Stability against breakup of charges (−1, −1, −1, +1, +2) of masses (5, 5, 3, 2, 1)

Five point charges move in continuous three-dimensional space, with H = Σ pᵢ²/2mᵢ + Σᵢ<ⱼ qᵢqⱼ/rᵢⱼ and ħ = 1. Particles 1 to 5 have charges −1, −1, −1, +1, +2 and masses 5, 5, 3, 2, 1. E is the bottom of the spectrum, at zero total momentum, with identical particles symmetric in space. Labels such as 14 name groups of particles. Is there a bound state, and by how much?

All bounds are rounded outwards (lower ones down, upper ones up), with T and the required −V rounded up. Percentages come from the printed numbers and, except the first trial function's, are rounded down.

By the HVZ theorem the continuum starts at the lowest breakup into two fragments. A trial energy proves binding only against lower bounds on those. A fragment with no attraction counts as 0, and a pair with attraction −g/r and ν = 1/mᵢ + 1/mⱼ has −g²/(2ν). Triples are bounded below by a verified local energy (Barta) or by their pairs, and quadruples by a splitting into triples. Upper bounds come from Gaussians or from their own breakups. Rounded outwards:
14, 24: g = 1, ν = 0.7, energy [−0.7143, −0.7142]
15, 25: g = 2, ν = 1.2, energy [−1.6667, −1.6666]
34: g = 1, ν = 5/6, energy −0.6
35: g = 2, ν = 4/3, energy −1.5
124: [−0.7637, −0.7592], at least 6.2% below its pair 14
125: [−2.6525, −2.6476], at least 58% below its pair 15
134, 234: [−0.7221, −0.7169], at least 0.36% below its pair 14
135, 235: [−2.4838, −2.4788], at least 48% below its pair 15
145, 245: [−1.6722, −1.6666], not shown to be below its pair 15
345: [−1.5029, −1.5000], not shown to be below its pair 35
1234: [−1.0346, −0.7592]
1235: [−2.9495, −2.6898]
1245: [−3.0506, −2.6779]
1345, 2345: [−2.7980, −2.5024]

The breakups, up to symmetry, are:
fragments | their charges | energy
125 + 34 | 0, 0 | [−3.2525, −3.2476]
135 + 24 | 0, 0 | [−3.1981, −3.1930]
1235 + 4 | −1, +1 | [−2.9495, −2.6898]
1245 + 3 | +1, −1 | [−3.0506, −2.6779]
1345 + 2 | +1, −1 | [−2.7980, −2.5024]
134 + 25 | −1, +1 | [−2.3888, −2.3835]
124 + 35 | −1, +1 | [−2.2637, −2.2592]
145 + 23 | +2, −2 | [−1.6722, −1.6666]
345 + 12 | +2, −2 | [−1.5029, −1.5000]
1234 + 5 | −2, +2 | [−1.0346, −0.7592]
123 + 45 | −3, +3 | 0
The lowest is 125 + 34.

A first trial function is exp(−Σ aᵢⱼrᵢⱼ²), with a₁₄ = a₂₄ = 0.0039, a₁₅ = a₂₅ = 0.53, a₃₄ = 0.40, a₃₅ = 0.0043 and the rest zero. Its kinetic energy is (3/2)Σaν ≈ (3/2)(2 × 0.0039 × 0.7 + 2 × 0.53 × 1.2 + 0.40 × 5/6 + 0.0043 × 4/3) ≈ 2.42. Each ⟨1/r⟩ is √(8/(πΩ)), where Ω is the pair's resistance in a network of conductances aᵢⱼ: Ω₁₂ = 3.746, Ω₁₃ = Ω₂₃ = 84.73, Ω₁₄ = Ω₂₄ = 84.01, Ω₁₅ = Ω₂₅ = 1.877, Ω₃₄ = 2.483, Ω₃₅ = 84.06, Ω₄₅ = 83.35. The potential energy is 0.8245 + 2 × 0.1734 − 2 × 0.1741 − 4 × 1.165 − 1.013 − 2 × 0.1741 + 2 × 0.1748 ≈ −4.85. The total, about −2.43, is 25% short of −3.2525.

Sums of such Gaussians, symmetrized and with every aᵢⱼ locally optimized as a random search adds terms, under a growing cap on their widths, give in ball arithmetic the upper bounds U. Margins are relative, and rounded down.
Gaussians | U | margin below −3.2525 | below −3.2476 (no proof) | seconds
1 | −2.83 | −13.0% | −12.9% | 0.08
4 | −3.17 | −2.54% | −2.39% | 0.4
12 | −3.23 | −0.692% | −0.542% | 1.1
35 | −3.3990 | 4.50% | 4.66% | 2.5
100 | −3.4185 | 5.10% | 5.26% | 6.7
300 | −3.4217 | 5.20% | 5.36% | 30

U first passes −3.2525 with 35 Gaussians. The system is bound, by at least 0.169. A separate splitting of H into triples gives E ≥ −4.465, so the binding energy is at most 1.22.

In the last trial state (⟨1/r⟩ is rounded so as to raise the energy, and ⟨r⟩ is uncertified):
pairs | qᵢqⱼ | ⟨1/r⟩ | ⟨r⟩ | ⟨r⟩ of the pair alone
12 | +1 | 0.98000 | 1.29 | –
13, 23 | +1 | 0.86474 | 1.47 | –
14, 24 | −1 | 1.0585 | 1.39 | 1.05
15, 25 | −2 | 1.4104 | 1.08 | 0.900
34 | −1 | 0.98486 | 1.46 | 1.25
35 | −2 | 1.1862 | 1.28 | 1.00
45 | +2 | 0.78175 | 1.62 | –
Its potential energy is thus V ≤ −6.8428, and its kinetic energy is found to be T ≤ 1.4932/m₁ + 1.4932/m₂ + 1.0347/m₃ + 1.0078/m₄ + 1.9758/m₅. For other masses the same state, best dilated, gives E ≤ −V²/(4T). That proves binding if it's below each breakup whose fragments don't have opposite charges, since a 1/r tail binds any that do. For a fragment of three or more, lighter particles keep the lower bound, and ones f times as heavy at worst multiply it by f. For example:
change | T | E ≤ | those breakups ≥ | verdict
m₁ × 0.8 | 3.4966 | −3.347 | −3.253 (125 + 34) | bound
m₁ × 1.25 | 3.3622 | −3.481 | −3.916 (125 + 34) | undecided
m₃ × 0.8 | 3.5082 | −3.336 | −3.199 (135 + 24) | bound
m₃ × 1.25 | 3.3529 | −3.491 | −3.820 (135 + 24) | undecided
m₄ × 0.8 | 3.5479 | −3.299 | −3.175 (125 + 34) | bound
m₄ × 1.25 | 3.3211 | −3.524 | −3.335 (125 + 34) | bound
m₅ × 0.8 | 3.9159 | −2.989 | −3.253 (125 + 34) | undecided
m₅ × 1.25 | 3.0268 | −3.867 | −3.916 (125 + 34) | undecided
m₁ and m₂ × 0.8 | 3.5712 | −3.277 | −3.253 (125 + 34) | bound
m₁ and m₂ × 1.25 | 3.3025 | −3.544 | −3.916 (125 + 34) | undecided
At the original masses it's enough that −V ≥ 6.6723 > √(4 × 3.4219 × 3.2525). The repulsions add up to at most 4.273 and can only raise thresholds, so they could all be 3.9% stronger.